Boundary terms in a cluster bound for the attractive Hubbard model on the zigzag ladder at n = 1

Spin-½ electrons move on an infinite one-dimensional lattice. The bonds are of two types:
  α (first neighbours): j–(j+1), with t = 1
  β (second neighbours): j–(j+2), with t = 0.3
Each site has four bonds.

  H = −Σ_bonds t T_ij + Σ_sites U d_i,

with T_ij = Σ_σ (c†_iσ c_jσ + h.c.), n_i = n_i↑ + n_i↓ and d_i = n_i↑ n_i↓. Here U = −8. There is n = 1 electron per site, and e is the ground-state energy per site.

Take 6 consecutive sites, numbered 1 to 6. Which equalities between the means of equivalent operators raise its lower bound on e most, starting from equal weights?

Bounds are rounded outwards (lower ones down, upper ones up). Gaps and percentages come from the printed numbers.

Averaging a ground state over the lattice's symmetries keeps its energy and gives equivalent terms equal means. So if a cluster operator h has the same total coefficient, for each type of term, as one cell of H − μ Σ n_i, then e − μ = ⟨h⟩, which is at least the lowest level λ of h over all sectors of particle number and Sᶻ. Each bound has its own best μ, and a cluster's means refer to a mixture of the lowest states of h with the right density. The cluster has the bonds α 12 23 34 45 56, β 13 24 35 46. Equal weights give
  h = −0.2(T_12 + T_23 + T_34 + T_45 + T_56) − 0.075(T_13 + T_24 + T_35 + T_46) − (4/3)(d_1 + d_2 + d_3 + d_4 + d_5 + d_6) − μ[(1/6)(n_1 + n_2 + n_3 + n_4 + n_5 + n_6)],
and e ≥ −4.4344 at μ ≈ −3.83. The largest sector has 400 states. Some of the means that should agree are (uncertified)
  d_1 0.588, d_2 0.351, d_3 0.423;
  T_12 0.899, T_23 0.569, T_34 0.867;
  T_13 0.114, T_24 0.163;
  n_1 1.243, n_2 0.805, n_3 0.952.

Upper bounds come from trial states. Uncorrelated sites, filled at random so as to minimize just the on-site terms, have energy −4. A BCS state (on-site pair amplitudes up to 0.47) gives e ≤ −4.2658. Matrix-product states of bond dimension 16, 40 and 100 give e ≤ −4.3377, −4.3385 and −4.3386. A gap is the distance from a lower bound to −4.3386, relative to the energy −4 + 4.3386 = 0.3386 gained over the uncorrelated sites.

If operators F and G are equivalent in the lattice, a multiple of F − G may be added to h, and the best one forces ⟨F⟩ = ⟨G⟩. Below, operators are averaged over the permutations generated by (1 6)(2 5)(3 4). We write P_ij = c†_i↑ c†_i↓ c_j↓ c_j↑ + h.c. and Y_ij = Σ_σ (c†_iσ c_jσ + h.c.)(n_i,−σ − n_j,−σ)². For the five types of operator whose means disagree most, among simple ones on up to three orbitals, imposing just the most violated relation gives
  n_1 T_34 − n_2 T_45, with mean 0.645: e ≥ −4.4268;
  n_1 n_3 − n_2 n_4, with mean 0.454: e ≥ −4.4300;
  n_1 − n_2, with mean 0.438: e ≥ −4.4303;
  P_12 − P_23, with mean 0.415: e ≥ −4.4224;
  Y_12 − Y_23, with mean 0.374: e ≥ −4.4257.
Each step below makes such trials and keeps the best, reoptimizing all coefficients.
step | F | G | ⟨F⟩, ⟨G⟩ before | both after | lower bound | its rise as a share of the starting gap
1 | P_12 | P_23 | 0.766, 0.351 | 0.569 | −4.4224 | 13%
2 | n_1 T_23 | n_2 T_34 | 0.883, 0.466 | 0.700 | −4.4162 | 6.5%
3 | P_14 | P_25 | 0.338, 0.236 | 0.299 | −4.4150 | 1.3%
4 | n_1 | n_3 | 1.090, 0.935 | 1.012 | −4.4122 | 2.9%
5 | n_3 d_1 | n_3 d_5 | 0.567, 0.503 | 0.522 | −4.4116 | 0.6%
6 | n_2 n_4 | n_1 n_3 | 1.143, 1.094 | 1.135 | −4.4021 | 10%
7 | n_3 T_12 | n_3 T_45 | 0.832, 0.604 | 0.693 | −4.3911 | 11%
8 | d_1 T_34 | d_3 T_56 | 0.350, 0.249 | 0.288 | −4.3870 | 4.3%
9 | T_13 | T_24 | 0.199, 0.076 | 0.120 | −4.3841 | 3.0%

At step 6 the largest mismatch, 0.060 between n_2 n_5 and n_1 n_4, would have gained 0.0001, against 0.0095 for the one kept. Steps 1, 2, 3, 5, 6, 7 and 8 bring in operators that h did not contain. Rounded to three decimals, the final certificate, at μ = −3.821, adds to h
  0.005(P_12 − P_23) + 0.018(n_1 T_23 − n_2 T_34) + 0.042(P_14 − P_25) − 0.01(n_1 − n_3) + 1.471(n_3 d_1 − n_3 d_5) + 0.733(n_2 n_4 − n_1 n_3) + 0.096(n_3 T_12 − n_3 T_45) + 0.081(d_1 T_34 − d_3 T_56) + 0.049(T_13 − T_24).
With 0, 1, 2, … electrons the lowest levels are about 0.00, 0.17, −0.35, −0.30, −0.563, −0.553, −0.563, −0.563, −0.556, −0.538, −0.51, −0.41, −0.36. The proved minimum gives e ≥ −0.5634 − 3.821 = −4.3844. A separate certificate, not shown, has less rounded coefficients, and its own minimum over all particle numbers gives −4.3841.

Optimizing the weights of H's terms imposes 7 relations and gives −4.3561. Whole families, with S_i the spin at i, X_ij = Σ_σ (c†_iσ c_jσ + h.c.) n_i,−σ, S_ij = ½ c†_i σ c_j + h.c. (σ being the Pauli matrices) and R_kij = c†_k↑ c†_k↓ (c_i↓ c_j↑ + c_j↓ c_i↑) + h.c., add to that:
family | more relations | lower bound | share of that gap closed
+ X_ij | 10 | −4.3519 | 24%
+ R_kij | 14 | −4.3523 | 22%
+ n_k T_ij | 14 | −4.3538 | 13%
+ d_k T_ij | 14 | −4.3540 | 12%
+ n_i d_j | 10 | −4.3541 | 11%
+ n_k S_i·S_j | 14 | −4.3551 | 5.7%
+ d_k S_i·S_j | 14 | −4.3553 | 4.6%
+ S_k·S_ij | 14 | −4.3554 | 4.0%
+ S_i·S_j | 4 | −4.3556 | 2.9%
+ Y_ij | 4 | −4.3556 | 2.9%
+ P_ij | 4 | −4.3560 | 0.6%
+ n_k n_i n_j | 4 | −4.3560 | 0.6%
+ the families on up to two orbitals together | 41 | −4.3508 | 30%
+ the families on up to three orbitals together | 129 | −4.3504 | 33%
The first eight families' largest mismatches at the optimized weights are X_21 0.330 against X_23 0.301; R_312 0.035 against R_123 −0.024; n_1 T_23 0.662 against n_3 T_12 0.578; d_1 T_23 0.304 against d_3 T_12 0.264; n_2 d_4 0.535 against n_1 d_3 0.524; n_3 S_1·S_2 −0.022 against n_1 S_2·S_3 −0.027; d_3 S_1·S_2 −0.010 against d_1 S_2·S_3 −0.013; S_3·S_14 −0.011 against S_2·S_14 −0.014.
The families n_i n_j, d_i d_j and T_ij, with nine relations in all, gain next to nothing alone and have no row. The last row took 12 s from a warm start, and the nine chosen relations reach 60% of its gain over their starting point.

The gap 0.0118 of the best bound splits among the terms of H by the difference of their uncertified means:
term | coefficient per site | mean in the bound | in the best trial state | part of the gap
d_i | −8 | 0.46086 | 0.46275 | −0.01512
T_ij on α bonds | −1 | 0.64421 | 0.61262 | 0.03159
T_ij on β bonds | −0.3 | 0.06398 | 0.08016 | −0.00485
These approximate parts add up to 0.01162.

Result: −4.3504 ≤ e ≤ −4.3386, a gap of 3.5%. The lower bound comes from adding the families on up to three orbitals together, by a separate certificate that is not shown. The best mean-field energy found, −4.2658, is too high by 0.0728 to 0.0846.